Proving the ground-state spin of a linear trimer of face-sharing t₂g ions with 13 electrons as the crystal field varies

The cluster has nine orbitals and 13 electrons, with model parameters in eV:
- ions A, B and C: orbitals a, e and e′ at ε = 0, with a raised by 1; U = 2.5, J = 0.5
Each atom has Σ εᵢnᵢ + U Σ nᵢ↑nᵢ↓, plus Kanamori's (U − 5J/2)nᵢnⱼ − 2J Sᵢ·Sⱼ + J(c†ᵢ↑c†ᵢ↓cⱼ↓cⱼ↑ + h.c.) for each pair of its orbitals. The hopping −t Σσ (c†ᵢσ cⱼσ + h.c.) has t = 1.4 for A(a)–B(a) and B(a)–C(a); t = −0.35 for A(e)–B(e), A(e′)–B(e′), B(e)–C(e) and B(e′)–C(e′).

Let H(λ) be this Hamiltonian with λ eV added to the levels of A(e), B(e) and C(e). E(S) is the finite model's lowest energy with 13 electrons and total spin S. Which spin is lowest at each point of 0 ≤ λ ≤ 1?

Lower bounds are rounded down, intervals where the spin is proved are rounded inwards, and those that contain a crossing outwards. Percentages come from the printed intervals.

Values on a grid prove nothing in between, but each E is a minimum of functions linear in λ, and so is concave. It therefore lies above the chord through any two lower bounds, between their points, and below the straight line ⟨H(λ)⟩ of any one trial state, whose slope is that state's occupation of the raised orbitals. The lower bounds below come from verified Cholesky factorizations (the numbers of multiplets are 1890 for S = 1/2 and 1008 for S = 3/2; 11 s in all), and the lines from the lowest state at each point, rounded upwards.

λ | E(1/2) ≥ | line above E(1/2) | E(3/2) ≥ | line above E(3/2) | other spins ≥
0 | 31.9267 | 31.9268 + 4.9957λ | 31.7404 | 31.7405 + 4.9951λ | 33.4265
0.208 | 32.7796 | 31.9467 + 4.0048λ | 32.7793 | 31.7406 + 4.9942λ | 34.2585
0.22 | 32.8277 | 31.9469 + 4.0041λ | 32.8392 | 31.7406 + 4.9941λ | 34.3065
0.3 | 33.1479 | 31.9476 + 4.0013λ | 33.1833 | 31.9844 + 3.9965λ | 34.6265
0.5 | 33.9478 | 31.9487 + 3.9984λ | 33.9825 | 31.9847 + 3.9959λ | 35.4265
1 | 35.8136 | 32.8074 + 3.0064λ | 35.9798 | 31.9868 + 3.9932λ | 37.0201

The lines above E(1/2) from λ = 0.5 and 1 meet at λ ≈ 0.86563, at a height of 35.4098. The nearest rival chord, under E(3/2), is at 35.4430 there and clears both ends too, so S = 1/2 on that whole interval. The points were chosen one at a time, each near the middle of a long stretch that was still open. Using every interval's chords and the lines from its two ends, they decide this much:

point added | proved | share of the range left open
0 and 1 | S = 3/2 on (0, 0.16); S = 1/2 on (0.87, 1) | 71%
0.5 | S = 3/2 on (0, 0.19); S = 1/2 on (0.43, 1) | 24%
0.3 | S = 3/2 on (0, 0.2); S = 1/2 on (0.26, 1) | 6.0%
0.22 | S = 3/2 on (0, 0.207); S = 1/2 on (0.2085, 1) | 0.15%
0.208 | S = 3/2 on (0, 0.20823); S = 1/2 on (0.20841, 1) | 0.018%

The quartet and the doublet cross somewhere in 0.20823 ≤ λ ≤ 0.20841. At λ = 0.208 their lines' slopes are 4.9942 and 4.0048, so raising λ favours the doublet.